One proton and four neutrons in the 0g9/2 shell with J = 0 and J = 9 pairing: bounds on the lowest I = 3/2, T = 3/2 level

One proton and four neutrons occupy one j = 9/2 orbit, a finite basis of 20 states, as in the simplest model of ⁸⁵Nb on a ⁸⁰Zr core. In MeV,
H = −n₀ − 0.5 n₉,
where n_J counts the pairs of angular momentum J = 0, …, 9 (isospin 1 for even J, 0 for odd). Bound E, the lowest of the seven levels with total spin I = 3/2 and isospin T = 3/2.

Bounds are rounded outwards (lower ones down, upper ones up), and the certificate's collected terms down. Gaps and percentages come from the printed numbers.

⟨H⟩ depends only on the mean n_J ≥ 0, so minimizing it under any conditions that every state obeys bounds E from below. There are 5·4/2 = 10 pairs, so E ≥ 10·(−1) = −10. Written as a sum over pairs, T² fixes Y = n₀ + n₂ + n₄ + n₆ + n₈ at T(T + 1)/2 + 3·5·3/8 = 15/2. Likewise I² fixes X = 2 n₁ + 6 n₂ + 12 n₃ + 20 n₄ + 30 n₅ + 42 n₆ + 56 n₇ + 72 n₈ + 90 n₉ at I(I + 1) + 5·3·j(j + 1) = 15/4 + 1485/4 = 375. These sum rules give −6.67, at n₀ = 65/12, n₈ = 25/12 and n₉ = 5/2.

The square of the rank-k multipole operator (k = 2, …, 9) can't be negative. Recoupled into pairs, it is G_k = 5 + 2 Σ R_k(J) n_J ≥ 0, with R_k(J) = −10(−1)^J{9/2 9/2 J; 9/2 9/2 k} (a 6j symbol). The isovector one (k ≥ 1) is G′_k = 15 + 2 (Σ_(J even) − 3 Σ_(J odd)) R_k(J) n_J ≥ 0. The SO(5) quasi-spin Casimir gives n₀ = [(5 − v)(21 − v)/4 + t(t + 1) − 15/4]/10 at seniority v and reduced isospin t. State counting allows (v, t) = (3, 3/2), (3, 1/2) and (5, 3/2), with n₀ = 9/10, 3/5 and 0, so n₀ ≤ 9/10.

Of these 18 inequalities the minimum violates seven. Each step imposes the violated one that raises the bound most. Only the closest runners-up are named, and bounds come from the unrounded minima.
1. Imposing n₀ ≤ 9/10 gives E ≥ −2.15, at n₀ = 9/10, n₄ = 318/55, n₆ = 9/11 and n₉ = 5/2. In its place, G₅ (which was −6.6) would give −4.20, G₉ (which was −5.8) would give −4.21 and G₇ (which was −5.9) would give −4.74.
2. G′₁ = 15 − (198 n₀ − 570 n₁ + 174 n₂ − 450 n₃ + 118 n₄ − 234 n₅ + 30 n₆ + 78 n₇ − 90 n₈ + 486 n₉)/99 is −6.21 there. Imposing G′₁ ≥ 0 gives E ≥ −1.94, at n₀ = 9/10, n₁ ≈ 0.437, n₄ ≈ 4.03, n₆ ≈ 2.57 and n₉ ≈ 2.06. In its place, G₇ (which was −0.24) would give no gain.
3. G₇ = 5 − (43758 n₀ − 5746 n₁ − 21216 n₂ + 11424 n₃ + 11288 n₄ − 19176 n₅ + 12597 n₆ − 4603 n₇ + 927 n₈ − 81 n₉)/21879 is −0.236 there. Imposing G₇ ≥ 0 gains nothing, but moves the minimum to n₀ = 9/10, n₁ ≈ 0.437, n₂ ≈ 0.163, n₄ ≈ 3.77, n₆ ≈ 2.67 and n₉ ≈ 2.06.
Now all 18 hold. For a certificate, subtract the conditions with rounded multipliers, collect terms, and give all 10 pairs the lowest coefficient:
H ≥ H − (9/10 − n₀) − 0.0352 G′₁ − 0.27 (Y − 15/2) + 0.00142 (X − 375)
≥ 0.0645 − 0.1996 n₀ − 0.1999 n₁ − 0.1997 n₂ − 0.1430 n₃ − 0.1997 n₄ − 0.0406 n₅ − 0.1997 n₆ + 0.1072 n₇ − 0.1998 n₈ − 0.1994 n₉
≥ 0.0645 − 10·0.1999 ≥ −1.94.
Leaving out one group at a time, the linear program falls to −3.19 without seniority and to −2.15 without the G′_k, and can spare the even-rank G_k or the odd-rank G_k.

Trial states in this sector bound E from above. One of greatest G₂, with n_J ≈ 0.23, 0.26, 1.95, 0.83, 1.95, 0.36, 1.05, 0.07, 2.32, 0.98, gives E ≤ −0.72. The best I = 3/2, T = 3/2 vector in 142 determinants (40 ms), with n_J ≈ 0.88, 0.01, 0.52, 0.73, 2.71, 0.56, 1.69, 0.27, 1.70, 0.93, gives E ≤ −1.35. The best vector's excess of 0.59 MeV over −1.94 comes from the certificate's terms (multiplier times value in the unrounded state), led by 0.0352·10.1 for G′₁ (60%), 0.1593·0.560 for n₅ (15%), 0.3071·0.267 for n₇ (14%), 0.0569·0.728 for n₃ (7%) and 1·0.0150 for (9/10 − n₀) (3%). The other 1% is rounding and smaller terms.

For O of the form a†a†a† (T1) or a†a†a (T2), the three-body terms of O†O + OO† ≥ 0 cancel, which leaves 49 matrix conditions on the n_J, of size ≤ 10. Another minimum of the linear program violates eleven, above all T2 at rank 9/2 and isospin 1/2. With all 49, a minimum (uncertified) has n_J ≈ 0.90, 0.53, 1.80, 0.16, 1.88, 0.00, 1.66, 0.00, 1.26, 1.81.
conditions | E ≥ | gap | time
sum rules | −6.67 | 709% | <1 ms
linear program | −1.94 | 79% | 1 ms
+ T1 | −1.94 | 79% | 20 ms
+ T2 | −1.81 | 61% | 50 ms
Gaps to the upper bound are shares of the 0.75 MeV of binding below −0.60, the mean energy of all T = 3/2 states. So −1.81 ≤ E ≤ −1.35 MeV, with the lower bound from the T2 row, whose own certificate isn't printed.

Nearby spins have these numbers of levels, two lower bounds and upper bound.
I | levels | linear program | + T1, T2 | E ≤
1/2 | 3 | −1.63 | −1.50 | −0.96
3/2 | 7 | −1.94 | −1.81 | −1.35
5/2 | 9 | −1.94 | −1.82 | −1.29
7/2 | 11 | −1.95 | −1.83 | −1.16
9/2 | 13 | −2.77 | −2.61 | −2.19
11/2 | 13 | −1.98 | −1.86 | −1.38
13/2 | 13 | −2.00 | −1.88 | −1.37
15/2 | 12 | −2.02 | −1.91 | −1.43
The lowest T = 3/2 level lies at or below −2.19. Run on all 17 possible spins, listed or not, the linear program proves that it has I = 9/2, the least bound among the rest being −2.10 at I = 21/2.